Bounds on the charge gap of an acyclic C₁₄H₁₆ non-Kekulé diradical in the Hubbard model

The molecule is C₁₄H₁₆, with the SMILES [CH2]C(=C)C(C=C)=CC([CH2])=C(C=C)C=C. Its 14 carbons, numbered in that order, have one π orbital each, and the 13 bonds are 1–2–3, 4–5–6, 7–8–9, 10–11–12, 13–14, 2–4, 4–7, 8–10 and 10–13. The Hamiltonian is H = −t Σ hᵢⱼ + U Σ nᵢ↑nᵢ↓, where hᵢⱼ = Σσ (c†ᵢσ cⱼσ + h.c.) hops along a bond. Here t = 1 and U = 2, so energies are in units of t.

E(N) is the lowest energy of this finite lattice model with N π electrons and any spin. We bound Δ = E(15) + E(13) − 2E(14), the model's ionization energy less its electron affinity.

Bounds are rounded outwards (lower ones down, upper ones up). Differences and percentages come from the printed numbers.

The Hückel levels are ±2.230, ±1.956, ±1.305, ±1.145, ±1, ±0.434 and 0 (twice), so 14 free electrons leave an open shell, with two in the two orbitals at 0. The graph is bipartite, so particle–hole symmetry gives E(15) = E(13) + 2.

energy | N = 13 | N = 14 | N = 15 | second difference
free electrons | −16.140 | −16.140 | −16.140 | 0.000
least interaction energy | 0 | 0 | 2 | 2
best determinant found (upper bounds) | −10.475 | −9.854 | −8.475 | 0.758
matrix-product state (upper bounds) | −11.401 | −10.705 | −9.401 | 0.608

To prove Δ > 0, lower bounds on E(13) and E(15) must add up to more than 2×(−10.705) = −21.410. For each N we minimize ⟨H⟩ over moments for which ⟨A†B⟩ is a positive semidefinite matrix and ⟨A†(Σnᵢ − N)⟩ = 0, averaging over the four permutations of the atoms that preserve H, and verify the dual solution in interval arithmetic. For N = 13 and 15 every multiplet has a member with total Sᶻ = ½, so that is fixed too. Rung 0 draws A and B from 1, cᵢσ, nᵢ, nᵢ↑nᵢ↓, cᵢ↑cᵢ↓ and the spins Sᵢ, and each later rung adds a family, all together with adjoints, spin-rotated images and i ↔ j.

rung | added | most moments | seconds | E(13) ≥ | E(14) ≥ | E(15) ≥ | Δ ≥ | Δ ≤
0 | – | 791 | 1.5 | −16.140 | −16.140 | −14.140 | −8.870 | 11.478
1 | nᵢ↓cᵢ↑ on the 14 atoms | 1139 | 2.2 | −12.176 | −11.463 | −10.176 | −0.942 | 2.124
2 | Sᶻᵢcⱼ↑ + S⁻ᵢcⱼ↓ on the 13 bonds | 2298 | 13 | −11.767 | −11.020 | −9.767 | −0.124 | 1.238
3 | c†ⱼ↓cᵢ↑cᵢ↓ on the 13 bonds | 4036 | 48 | −11.725 | −11.001 | −9.725 | −0.040 | 1.200

No rung decides the sign of Δ, which the trial states put at 0.608. The last brackets on the three energies are 0.324, 0.296 and 0.324 wide, which makes that on Δ 1.240 wide, or 204% of the trial states' |Δ|.

Rung 2 gives these bounds when it is told less about the sector.

rung 2 with | E(13) ≥ | E(14) ≥ | E(15) ≥ | Δ ≥ | Δ ≤
no condition on Sᶻ | −11.800 | −11.020 | −9.800 | −0.190 | 1.238
only ⟨Σnᵢ⟩ = N | −11.800 | −11.020 | −9.800 | −0.190 | 1.238

These are some of the last rung's uncertified moments, with the symmetry-averaged trial states' in brackets.

moment | N = 13 | N = 14 | N = 15
⟨n₁⟩ | 0.941 (0.993) | 1.000 (1.000) | 1.059 (1.007)
⟨n₂⟩ | 0.946 (0.996) | 1.000 (1.000) | 1.054 (1.004)
⟨n₄⟩ | 0.934 (0.970) | 1.000 (1.000) | 1.066 (1.030)
⟨n₅⟩ | 0.969 (0.993) | 1.000 (1.000) | 1.032 (1.007)
⟨n₆⟩ | 0.953 (0.984) | 1.000 (1.000) | 1.047 (1.016)
⟨n₇⟩ | 0.937 (0.994) | 1.000 (1.000) | 1.063 (1.006)
⟨n₈⟩ | 0.927 (0.929) | 1.000 (1.000) | 1.073 (1.071)
Σ⟨nᵢ↑nᵢ↓⟩ | 1.628 (1.839) | 1.981 (2.146) | 2.628 (2.839)

For other values of U rung 2 gives:

U | E(13) | E(14) | E(15) | Δ ≥ | trial Δ | Δ ≤
1 | [−13.638, −13.494] | [−13.277, −13.128] | [−12.638, −12.494] | −0.020 | 0.268 | 0.566
4 | [−9.297, −8.556] | [−7.910, −7.365] | [−5.297, −4.556] | 0.136 | 1.618 | 2.708
8 | [−6.872, −5.873] | [−4.786, −4.227] | [1.128, 2.127] | 2.710 | 4.708 | 5.826
16 | [−5.137, −4.116] | [−2.561, −2.204] | [10.863, 11.883] | 10.134 | 12.175 | 12.889